The saturation field of the spin-1 Heisenberg J₂–J₃ chain

Each site n ∈ ℤ has a spin Sₙ of length 1 (ħ = 1), and

H = H₀ − h Sᶻ_total, with H₀ = Σₙ [Sₙ·Sₙ₊₂ − 0.75 Sₙ·Sₙ₊₃].

Bracket h_sat, the least h at which the polarized state is a ground state.

Bounds are rounded outwards (lower ones down, upper ones up), sometimes with a tiny safety margin, but values after ≈ are rounded to the nearest.

The polarized state has ⟨H₀⟩ = 1 − 0.75 × 1 = 0.25 per site. A magnon (one spin lowered by a step) of momentum k costs h + T(k), with T(k) = −0.5 + 2 cos 2k − 1.5 cos 3k.

With u = cos k, h + T = h − 6u³ + 4u² + 4.5u − 2.5. This is h at k = 0 and h + 3 at k = π. Over all k, the largest root in h occurs at k ≈ 0.605π. Below it a magnon lowers the energy, so h_sat ≥ h₁ ≈ 3.33403.

For each spin let ν = s − Sᶻ and β = S⁺/√(2s). Then, summing the quadratic form over sites, H = const + β†(h + T)β + V, with

V = Σₙ [νₙνₙ₊₂ − 0.75 νₙνₙ₊₃ + (h − 0.5) νₙ(νₙ − 1)/2].

Magnons attract through νₙνₙ₊₃, so h₁ might not suffice.

From above, H is the sum of the translates of

K = (1/2) (S₁·S₃ + S₂·S₄) − (3/4) S₁·S₄ − h[(1/4) (Sᶻ₁ + Sᶻ₂ + Sᶻ₃ + Sᶻ₄)],

whose polarized state lies below all its states with 1, 2, 3 and 4 magnons beyond h ≈ 4.00000, 3.642, 3.159 and 2.678 respectively (no larger number needs more than the highest of these), so h_sat ≤ 4.00001. Adding to K the best terms that cancel between translates gives 3.33404.

So 3.33403 ≤ h_sat ≤ 3.33404, which is within 0.00001 of h₁. The upper bound comes from K with the best terms added, by a separate certificate that is not printed.

With coupling g on Sₙ·Sₙ₊₃, the cluster S₁…S₅ confirms each h₁ as h_sat to 0.00001:

g | h₁ | reached at
−0.375 | 3.5196 | k ≈ 0.572π
−1.125 | 3.2442 | k ≈ 0.622π
−1.5 | (−8 + 85√85)/243 ≈ 3.1920 | k ≈ 0.631π
−2.25 | 3.1343 | k ≈ 0.642π
−3 | 3.1032 | k ≈ 0.648π